Three-index conditions on a few orbitals: BH₃⁻, (7e, 7o)

The model geometry is C3v, with these bond lengths in Å: each B–H 1.23. Angle: H1–B–H2 119°. H is the Coulomb Hamiltonian of 7 electrons in the 7 natural orbitals of a ²A′ CASSCF/6-31G solution, with 1 inner orbital (1 a′) kept full. This finite model is defined by its integrals in double precision, and its lower bounds say nothing about the continuum.

Orbitals (Cs labels; main atomic weights):
1 (a′): σ(B–H); H 1s 55%, B 2s 45%
2 (a′): σ(B–H1); B 2p 46%, H1 1s 36%
3 (a″): σ(B–H2, B–H3); H2/H3 1s 54%, B 2p 46%
4 (a′): B 2p
5 (a′): σ*(B–H); B 2s 53%, H 1s 45%
6 (a′): σ*(B–H1); B 2p 54%, H1 1s 31%
7 (a″): σ*(B–H2, B–H3); B 2p 54%, H2/H3 1s 46%

The determinant Φ with occupations |2221000⟩ and unpaired spins up lies at −26.3170 hartree. E is H's lowest doublet eigenvalue, in millihartree (mEh) from there, and −E will be called the correlation energy. On which orbitals must T1 and T2′ be imposed to mend the DQG lower bound?

Energy bounds are rounded outwards (lower ones down, upper ones up). The gaps and percentages that follow come from the printed numbers.

⟨H⟩ is linear in the one- and two-electron density matrices (the moments), so its minimum under conditions that every state obeys is a lower bound, here certified in interval arithmetic. The minimizing moments are called the optimum. With annihilators a, occupations n = a†a and their total N, ⟨B†B⟩ ≥ 0 for any linear combination B of monomials aa (D), a†a† (Q) or a†a (G). For aaa (T1) or a†aa (T2), the three-electron terms cancel in ⟨B†B + BB†⟩ ≥ 0. T2′ is ⟨B†B + CC†⟩ ≥ 0, where C is of type a†aa and B adds single annihilators to it. With S_z = S = 1/2, the sum rules are ⟨X(N↑ − 4)⟩ = ⟨X(N↓ − 3)⟩ = ⟨XS₊⟩ = 0 for X = 1 or a†a.

Full CI (404 ²A′ functions) gives a state Ψ with the leading weights |2221000⟩ 0.965, |1221100⟩ 0.0048, |1121110⟩ 0.0044, |1211101⟩ 0.0044, |2021020⟩ 0.0033, |2201002⟩ 0.0033 and occupations 1.980, 1.978, 1.978, 1.000, 0.028, 0.018, 0.018. Ψ proves E ≤ −47.2702 and is numerically exact, so a lower bound's gap to that is its own slack. DQG gives E ≥ −56.20 in 1.4 s, a gap of 8.9298 mEh, or 19% of the correlation energy.

Restricted to k orbitals, T1 and T2′ are matrices with one row for each operator, or C(2k,3) + 2k C(2k,2) + 2k rows. The DQG optimum, with (uncertified) occupations 1.976, 1.974, 1.974, 1.000, 0.028, 0.024, 0.024, violates them by over 10⁻⁵ on 11 of the 21 pairs, 30 of the 35 triples and 35 of the 35 quadruples of orbitals. An eigenvalue is the least value of a condition's mean square over B with coefficients of norm 1. Each line below adds the conditions on one of the most violated sets to DQG, or on all sets of a size at once, as separate matrices.
orbitals | rows | lowest eigenvalue | E ≥ | DQG gap closed
{1,4} | 32 | −0.00097 | −56.19 | 0.1%
{4,6} | 32 | −0.00048 | −56.20 | 0%
{1,4,5} | 116 | −0.0048 | −55.86 | 3.8%
{2,4,6} | 116 | −0.0017 | −56.15 | 0.6%
{3,5,6} | 116 | −0.0017 | −56.15 | 0.6%
{1,2,5,6} | 288 | −0.0063 | −54.20 | 22%
{1,3,5,7} | 288 | −0.0054 | −55.18 | 11%
{1,2,4,5} | 288 | −0.0053 | −55.54 | 7.4%
{1,3,4,5} | 288 | −0.0053 | −55.72 | 5.4%
all pairs | 672 | – | −56.19 | 0.1%
all triples | 4060 | – | −55.40 | 9.0%

Now grow the best of those quadruples, 1 [σ(B–H)], 2 [σ(B–H1)], 5 [σ*(B–H)] and 6 [σ*(B–H1)], by adding each time the orbital that exposes the lowest eigenvalue. The DQG optimum violates T1 on the set. Take B₁ = a₅↓a₅↑a₂↑ and B₂ = a₆↓a₆↑a₂↑ (braces are anticommutators).
rounded mean of | Ψ | DQG
{B₁†, B₁} = n₂↑n₅↑n₅↓ + (1−n₂↑)(1−n₅↑)(1−n₅↓) = 1 − n₂↑ − n₅↑ − n₅↓ + n₂↑n₅↑ + n₂↑n₅↓ + n₅↑n₅↓ | 0.0082 | 0.0053
{B₂†, B₂} = n₂↑n₆↑n₆↓ + (1−n₂↑)(1−n₆↑)(1−n₆↓) | 0.0037 | 0.0020
{B₁†, B₂} = [n₂↑ + (1−n₂↑)]a†₅↑a†₅↓a₆↓a₆↑ = a†₅↑a†₅↓a₆↓a₆↑ | 0.0039 | 0.0042
In the last column the cross term's size exceeds the Cauchy–Schwarz limit √(0.0053×0.0020) = 0.0033. For B = B₁ − B₂, ⟨B†B + BB†⟩ = 0.0053 + 0.0020 − 2×0.0042 = −0.0011, against 0.0041 in Ψ.
The DQG optimum violates T2′ on the set. Take B₁ = a†₂↑a₆↓a₁↓ and B₂ = a†₁↑a₅↓a₁↓.
rounded mean of | Ψ | DQG
{B₁†, B₁} = n₁↓(1−n₂↑)n₆↓ + (1−n₁↓)n₂↑(1−n₆↓) = n₂↑ − n₁↓n₂↑ + n₁↓n₆↓ − n₂↑n₆↓ | 0.0130 | 0.0099
{B₂†, B₂} = (1−n₁↑)n₁↓n₅↓ + n₁↑(1−n₁↓)(1−n₅↓) | 0.0071 | 0.0000
{B₁†, B₂} = −[n₁↓ + (1−n₁↓)]a†₁↑a†₆↓a₅↓a₂↑ = −a†₁↑a†₆↓a₅↓a₂↑ | −0.0036 | −0.0035
In the last column B₂ has a mean square of about zero, which by Cauchy–Schwarz leaves no room for such a cross term. For B = B₁ + 2B₂, ⟨B†B + BB†⟩ = 0.0099 + 4×0.0000 − 4×0.0035 = −0.0041, against 0.0270 in Ψ. With 288 rows on {1,2,5,6} (1.9 s), E ≥ −54.20: 22% of the DQG gap is closed.

Adding orbital 3, 4 or 7 would expose an eigenvalue of −0.0028, −0.0051 or −0.0035, so 4 [B 2p] is next. The previous optimum violates T1 on the enlarged set. Take B₁ = a₆↑a₅↑a₂↑ and B₂ = a₆↑a₅↑a₄↑.
rounded mean of | Ψ | optimum
{B₁†, B₁} = n₂↑n₅↑n₆↑ + (1−n₂↑)(1−n₅↑)(1−n₆↑) = 1 − n₂↑ − n₅↑ − n₆↑ + n₂↑n₅↑ + n₂↑n₆↑ + n₅↑n₆↑ | 0.0013 | 0.0008
{B₂†, B₂} = n₄↑n₅↑n₆↑ + (1−n₄↑)(1−n₅↑)(1−n₆↑) | 0.0009 | −0.0002
{B₁†, B₂} = [n₅↑n₆↑ − (1−n₅↑)(1−n₆↑)]a†₂↑a₄↑ = −(1 − n₅↑ − n₆↑)a†₂↑a₄↑ | −0.0002 | −0.0014
The last column's −0.0002 for B₂ is already impossible, and the cross term makes it worse. For B = B₁ + B₂, ⟨B†B + BB†⟩ = 0.0008 − 0.0002 − 2×0.0014 = −0.0022, against 0.0018 in Ψ.
The previous optimum violates T2′ on the enlarged set. Take B₁ = a†₁↑a₆↓a₄↓, B₂ = a†₂↑a₅↓a₄↓ and B₃ = a†₆↑a₄↓a₁↓.
rounded mean of | Ψ | optimum
{B₁†, B₁} = (1−n₁↑)n₄↓n₆↓ + n₁↑(1−n₄↓)(1−n₆↓) = n₁↑ − n₁↑n₄↓ − n₁↑n₆↓ + n₄↓n₆↓ | 0.9806 | 0.9814
{B₂†, B₂} = (1−n₂↑)n₄↓n₅↓ + n₂↑(1−n₄↓)(1−n₅↓) | 0.9764 | 0.9796
{B₃†, B₃} = n₁↓n₄↓(1−n₆↑) + (1−n₁↓)(1−n₄↓)n₆↑ | 0.0028 | 0.0021
{B₁†, B₂} = −[n₄↓ + (1−n₄↓)]a†₂↑a†₆↓a₅↓a₁↑ = −a†₂↑a†₆↓a₅↓a₁↑ | −0.0025 | −0.0030
{B₁†, B₃} = [n₄↓ + (1−n₄↓)]a†₆↑a†₆↓a₁↓a₁↑ = a†₆↑a†₆↓a₁↓a₁↑ | −0.0227 | −0.0355
{B₂†, B₃} = [n₄↓ + (1−n₄↓)]a†₅↓a†₆↑a₂↑a₁↓ = a†₅↓a†₆↑a₂↑a₁↓ | 0.0367 | 0.0469
For B = B₁ − B₂ + 18B₃, the last column gives ⟨B†B + BB†⟩ = 0.9814 + 0.9796 + 324×0.0021 + 2×0.0030 − 36×0.0355 − 36×0.0469 = −0.3190, against 0.7308 in Ψ. With 580 rows on {1,2,4,5,6} (4.2 s), E ≥ −52.66: 40% of the DQG gap is closed.

Adding orbital 3 or 7 would expose an eigenvalue of −0.0041 or −0.0044, so 7 [σ*(B–H2, B–H3)] is next. The previous optimum violates T1 on the enlarged set. Take B₁ = a₇↑a₅↓a₅↑, B₂ = a₇↑a₆↑a₂↓ and B₃ = a₇↑a₅↑a₁↓.
rounded mean of | Ψ | optimum
{B₁†, B₁} = n₅↑n₅↓n₇↑ + (1−n₅↑)(1−n₅↓)(1−n₇↑) = 1 − n₅↑ − n₅↓ − n₇↑ + n₅↑n₅↓ + n₅↑n₇↑ + n₅↓n₇↑ | 0.97151 | 0.97548
{B₂†, B₂} = n₂↓n₆↑n₇↑ + (1−n₂↓)(1−n₆↑)(1−n₇↑) | 0.00410 | 0.00355
{B₃†, B₃} = n₁↓n₅↑n₇↑ + (1−n₁↓)(1−n₅↑)(1−n₇↑) | 0.00297 | 0.00240
{B₁†, B₂} = [n₇↑ + (1−n₇↑)]a†₅↑a†₅↓a₆↑a₂↓ = a†₅↑a†₅↓a₆↑a₂↓ | 0.00052 | 0.00047
{B₁†, B₃} = −[n₅↑n₇↑ − (1−n₅↑)(1−n₇↑)]a†₅↓a₁↓ = (1 − n₅↑ − n₇↑)a†₅↓a₁↓ | 0.02815 | 0.02725
{B₂†, B₃} = [n₇↑ + (1−n₇↑)]a†₂↓a†₆↑a₅↑a₁↓ = a†₂↓a†₆↑a₅↑a₁↓ | 0.00260 | 0.00298
For B = B₁ + 16B₂ − 22B₃, the last column gives ⟨B†B + BB†⟩ = 0.97548 + 256×0.00355 + 484×0.00240 + 32×0.00047 − 44×0.02725 − 704×0.00298 = −0.23600, against 0.40623 in Ψ.
The previous optimum violates T2′ on the enlarged set. For B = a†₇↑a₄↓a₄↑, {B†, B} = n₄↑n₄↓(1−n₇↑) + (1−n₄↑)(1−n₄↓)n₇↑ = n₇↑ + n₄↑n₄↓ − n₄↑n₇↑ − n₄↓n₇↑ has the mean 0.0002 in Ψ, but −0.0008 in that optimum. With 1,024 rows on {1,2,4,5,6,7} (6.3 s), E ≥ −50.67: 62% of the DQG gap is closed.

Orbital 3 [σ(B–H2, B–H3)] comes last. With 1,652 rows on {1,2,3,4,5,6,7} (17 s), E ≥ −47.3343: 99.3% of the DQG gap is closed, and 0.0641 mEh (0.14% of the correlation energy) is left.

Leaving one orbital out loses part of the full gain, from DQG to T1 and T2′ on all orbitals:
orbital | occupation in Ψ | E ≥ | share of the full gain lost
1 [σ(B–H)] | 1.980 | −52.59 | 59%
2 [σ(B–H1)] | 1.978 | −51.66 | 49%
3 [σ(B–H2, B–H3)] | 1.978 | −50.67 | 38%
4 [B 2p] | 1.000 | −48.734 | 16%
5 [σ*(B–H)] | 0.028 | −52.57 | 59%
6 [σ*(B–H1)] | 0.018 | −51.76 | 50%
7 [σ*(B–H2, B–H3)] | 0.018 | −51.20 | 44%

So 6 of the 7 orbitals, with 62% of the rows, bring 62% of what all 7 gain.